Sums of squares for a spin-½ chain with XIZ, ZIX, XX and X terms

Each site n ∈ ℤ has a spin ½, with Pauli matrices Xₙ, Yₙ, Zₙ, and

H = Σₙ [−XₙZₙ₊₂ − ZₙXₙ₊₂ − XₙXₙ₊₁ − 0.25 Xₙ].

Bound the ground-state energy per site, e, by writing H as a constant plus squares.

Bounds are rounded outwards (lower ones down, upper ones up), but values after ≈ are rounded to the nearest. Gaps come from the printed numbers, unless stated otherwise.

Term by term, e ≥ −3.25. Anticommuting terms do better, with a term shared among its translates where that helps: (−0.5X₁Z₃ − 0.5X₃Z₅)² = 0.5 and (−Z₁X₃ − X₁X₂)² = 2, which leaves −0.25X₁, so e ≥ −0.25 − √0.5 − √2 ≥ −2.372.

A square A†A has a nonnegative mean, and a Pauli string's lies in [−1, 1]. Write ≃ for equality once summed over translates.
A = 4 − 2X₁X₂ − 3Z₁X₃ has A†A = 29 − 16X₁X₂ − 24Z₁X₃.
B = 7 − 2X₃ − 2X₂X₃ − 6X₁Z₃ has B†B = 93 + 8X₂ − 28X₃ − 28X₂X₃ − 84X₁Z₃ ≃ 93 − 20X₁ − 28X₁X₂ − 84X₁Z₃.
The summand of H is then ≃ (1/24) A†A + (1/84) B†B − 389/168 − (1/84) X₁, so e ≥ −389/168 − 1/84 = −391/168 ≈ −2.3274.

A better choice:
C = 10 − 2iY₂ − 3X₃ − 4X₂X₃ − 7X₁Z₃ has C†C = 178 + 24X₂ − 60X₃ − 80X₂X₃ − 16Z₂X₃ − 140X₁Z₃ ≃ 178 − 36X₁ − 80X₁X₂ − 16Z₁X₂ − 140X₁Z₃.
D = 8 − 2iY₂ − 4X₂X₃ − 4Z₁X₃ − 5Z₃X₅ has D†D = 125 + 32Z₁X₂ − 64X₂X₃ − 16Z₂X₃ − 64Z₁X₃ − 80Z₃X₅ ≃ 125 − 64X₁X₂ + 16Z₁X₂ − 144Z₁X₃.
The summand of H is then ≃ (1/144) C†C + (1/144) D†D − 101/48 − (1/36) X₁Z₃, so e ≥ −101/48 − 1/36 = −307/144 ≈ −2.1319.

A better choice:
E = X₃ + 3iY₃ + X₂X₃ − 5X₁Z₃ + 3Y₁Y₃ + 2Z₃X₅ has E†E = 49 + 2X₂ − 6Z₃ − 6X₂Z₃ − 30X₁X₃ − 30Z₁X₃ + 12X₃X₅ − 20X₁X₅ ≃ 49 + 2X₁ − 6Z₁ − 6X₁Z₂ − 18X₁X₃ − 30Z₁X₃ − 20X₁X₅.
F = 12 − 3X₃ − 3X₂X₃ − 3X₃X₄ − 5X₁Z₃ − X₃Z₅ − 4Z₃X₅ has F†F = 213 + 18X₂ − 72X₃ + 18X₄ + 6Z₅ − 72X₂X₃ − 72X₃X₄ + 6X₄Z₅ − 120X₁Z₃ + 18X₂X₄ − 24X₃Z₅ + 8Y₃Y₅ − 96Z₃X₅ + 6X₂Z₅ + 40X₁X₅ ≃ 213 − 36X₁ + 6Z₁ − 144X₁X₂ + 6X₁Z₂ + 18X₁X₃ − 144X₁Z₃ + 8Y₁Y₃ − 96Z₁X₃ + 6X₁Z₄ + 40X₁X₅.
G = 2X₂X₃ − 4X₁Z₃ + 3Y₁Y₃ − 2X₃Z₅ + 3Z₃X₅ has G†G = 42 − 24Z₁X₃ − 12Y₃Y₅ − 8X₂Z₅ − 24X₁X₅ ≃ 42 − 12Y₁Y₃ − 24Z₁X₃ − 8X₁Z₄ − 24X₁X₅.
The summand of H is then ≃ (1/144) E†E + (1/144) F†F + (1/192) G†G − 587/288 − (1/72) X₁ + (1/144) Y₁Y₃ − (1/72) X₁X₅, so e ≥ −587/288 − 1/72 − 1/144 − 1/72 = −199/96 ≈ −2.0729.

Matrix-product states of bond dimension χ give e ≤ −1.877 (χ = 2), −1.9197 (χ = 4) and −1.9199 (χ = 8 to 32). From its unrounded means, the best has ⟨E†E⟩ = 5.0, ⟨F†F⟩ = 8.8 and ⟨G†G⟩ = 7.9. With their weights these contribute 0.035 + 0.061 + 0.041 = 0.137 to its excess of about 0.153 over −199/96, and the leftover strings the rest. The best product state found has −1.8325, which puts the correlation energy at about 0.0874. Gaps to −1.9199 below are fractions of that.

A semidefinite program finds the best squares built from all strings, of limited length, in a window of sites, with leftover terms of H bounded by their size:

most factors | most sites spanned | window | strings | e ≥ | gap | time
1 | 1 | 4 | 13 | −2.599 | 777% | 0.01 s
1 | 1 | 12 | 37 | −2.595 | 772% | 0.02 s
2 | 2 | 4 | 40 | −2.186 | 304% | 0.02 s
2 | 2 | 10 | 112 | −2.124 | 234% | 0.3 s
2 | 3 | 6 | 100 | −1.935 | 17% | 0.2 s
3 | 3 | 4 | 112 | −2.186 | 304% | 0.1 s
3 | 3 | 6 | 208 | −1.934 | 16% | 2 s
2 | 3 | 10 | 184 | −1.9222 | 2.6% | 2 s

So −1.9222 ≤ e ≤ −1.9199. The lower bound comes from the row (2, 3, 10), by a separate certificate that is not printed. The row (2, 3, 6) falls from −1.935 to −1.938 when the squares may not use Zₙ anywhere, −1.937 without Xₙ, −1.936 without Yₙ, −1.936 without the identity, −1.936 without XₙZₙ₊₂ and −1.936 without ZₙXₙ₊₂. Dropping XₙYₙ₊₂ or YₙXₙ₊₂ alone widens its unrounded gap by under 3%. Other strings, which it uses no more than these, were not tested.

uncertified mean | best row's optimum | trial state
XₙZₙ₊₂ | 0.530 | 0.525
ZₙXₙ₊₂ | 0.530 | 0.525
XₙXₙ₊₁ | 0.663 | 0.669
Xₙ | 0.796 | 0.807
Zₙ | 0.513 | 0.518
XₙZₙ₊₁ | 0.400 | 0.403
XₙXₙ₊₂ | 0.607 | 0.616
YₙYₙ₊₂ | 0.191 | 0.183
XₙZₙ₊₃ | 0.425 | 0.426